Is there a gap in a qubit chain with the moves 010 ↔ 100 and 011 ↔ 101?

Each site of an infinite chain has the states |0⟩, |1⟩, and H = Σhᵢ, where hᵢ acts on 3 consecutive sites as P₁ + P₂ + P₃, with orthogonal projectors on
P₁: |010⟩ − |100⟩
P₂: 2|011⟩ − 3|101⟩
P₃: the span of |001⟩, |110⟩, |111⟩
Bound Δ, the infimum of the positive spectrum over all finite defects and domain walls between zero-energy states.

All bounds are rounded outwards (lower ones down, upper ones up). The percentage width comes from the printed bounds, as does the percentage after “at least”, which is rounded down.

The moves conserve the count N(1). Up to period 3, the repeating pattern on which no term acts is 0.

Upper bounds. H maps a finite defect in such patterns only to other shapes and positions of it, and any positive level among these is at least Δ (z is the Bloch phase per step, tried at ±1). A search of hundreds of defects for low levels gave this example:
- …000 1 000… only hops, in steps of 1. On it 2H = 4 − z − z⁻¹. At z = 1 this is 1.

On 4 sites, h₁+h₂ splits the strings on which it acts into connected classes:
0001: 1
0010 0100 1000: [[3,−1,0], [−1,2,−1], [0,−1,1]]/2, characteristic polynomial (x − 1)(4x² − 8x + 1), eigenvalues (2 − √3)/2, 1, (2 + √3)/2
0011 0101 1001 (and 1 more with this spectrum): [[34,−12,0], [−12,31,−13], [0,−13,39]]/26, characteristic polynomial (x − 2)(13x² − 26x + 11), eigenvalues (13 − √26)/13, (13 + √26)/13, 2
0111 1011 1101: [[17,−6,0], [−6,13,−6], [0,−6,22]]/13, eigenvalues 7/13, 19/13, 2
1110 (and 1 more with this spectrum): 2

On 5 sites, h₁+h₂+h₃ has these lowest classes:
00001: 1
00010 00100 01000 10000: [[3,−1,0,0], [−1,4,−1,0], [0,−1,2,−1], [0,0,−1,1]]/2, characteristic polynomial (x − 1)(2x³ − 8x² + 8x − 1), eigenvalues 0.145, 1, 1.40, 2.45
00011 00101 01001 10001: [[34,−12,0,0], [−12,57,−13,0], [0,−13,52,−13], [0,0,−13,39]]/26, characteristic polynomial (x − 1)(x − 2)(52x² − 208x + 177), eigenvalues 1, (52 − √403)/26, 2, (52 + √403)/26
00110 01010 01100 10010 10100 11000: [[60,−12,0,0,0,0], [−12,44,−13,−13,0,0], [0,−13,47,0,−12,0], [0,−13,0,52,−13,0], [0,0,−12,−13,44,−13], [0,0,0,0,−13,39]]/26, eigenvalues 0.680, 1.22, 1.84, 1.91, …
00111 01011 01101 10011 10101 11001: [[60,−12,0,0,0,0], [−12,39,−12,−13,0,0], [0,−12,52,0,−12,0], [0,−13,0,47,−12,0], [0,0,−12,−12,49,−13], [0,0,0,0,−13,65]]/26, eigenvalues 0.734, 1.47, 1.90, 2.27, …
01111 10111 11011 11101: [[30,−6,0,0], [−6,26,−6,0], [0,−6,26,−6], [0,0,−6,35]]/13, characteristic polynomial (x − 2)(x − 3)(169x² − 676x + 604), eigenvalues (26 − 6√2)/13, 2, (26 + 6√2)/13, 3

A short certificate, checked exactly, is M = 0.1{h₁,h₂} + 0.9{h₂,h₃} + {h₁,h₃} + ΣᵢΣ_P aᵢ(P) Pᵢ ≥ 0, where h = ΣP:
projector | a₁, a₂, a₃ | 1 − Σa
P₁ | 0.05, 0.6, −0.61 | 0.96
P₂ | 1, 0.4, −1.36 | 0.96
P₃ | −0.05, 0.08, 0.01 | 0.96
The anticommutators have total weight 1 at each distance up to 2, as in H², and farther terms commute and have products ≥ 0. So the translates of M add up to at most H² − 0.96H, and Δ ≥ 0.96.

Lower bounds. Let εₘ be the least nonzero level of m consecutive terms with open ends. Terms more than 2 apart commute, so their products are ≥ 0, and ‖h‖ ≤ 1. Squaring the block and adding its translates, as Knabe did, then gives Δ ≥ (mεₘ − 2²)/(m − 2), which no length below makes positive. More flexibly, a semidefinite program makes Σᵢⱼhᵢhⱼ/(m − |i − j|) − γΣhᵢ/m + Y⊗1 − 1⊗Y ≥ 0 on the block, where Y acts on the excited states of m − 1 terms, within each class of strings that they connect. Over all translates Y cancels and only distant products are missing, so H² ≥ γH and Δ ≥ γ.
m | largest matrix | εₘ ≥ | in the class of | unknowns in Y | γ | seconds
3 | 6 | 0.1453 | 00010 | 27 | 0.999999 | 0.04
4 | 10 | 0.1463 | 000010 | – | not run | 0.01
5 | 20 | 0.1464 | 0000010 | – | not run | 0.01
6 | 35 | 0.1464 | 00000010 | – | not run | 0.02
7 | 70 | 0.1464 | 000000010 | – | not run | 0.04
8 | 126 | 0.1464 | 0000000010 | – | not run | 0.09
9 | 252 | 0.1464 | 00000000010 | – | not run | 0.4

What mattered at m = 3. Each version of that inequality is limited by a worst block state (uncertified), whose products at distance 0, 1, … add up to about the best γ, in units of its energy. With Y = 0 it has 38, 60, 2% of its energy on successive terms, whereas Y forces equal shares.
version | % of its energy in the leading parts of h | products by distance | γ
Y = 0 | P₁: 82, P₃: 18 | 1.000, −1.336, 0.191 | none
full | P₃: 100 | 1.000, ≈0, ≈0 | 0.999999

So 0.999999 ≤ Δ ≤ 1, a width of under 0.001% of the upper bound. The level ε₉ ≤ 0.1465, with 38, 57, 5, <1, ≈0, ≈0, ≈0, ≈0, ≈0% of its energy on successive terms, lies at least 85% below Δ: the ends put it inside the bulk gap.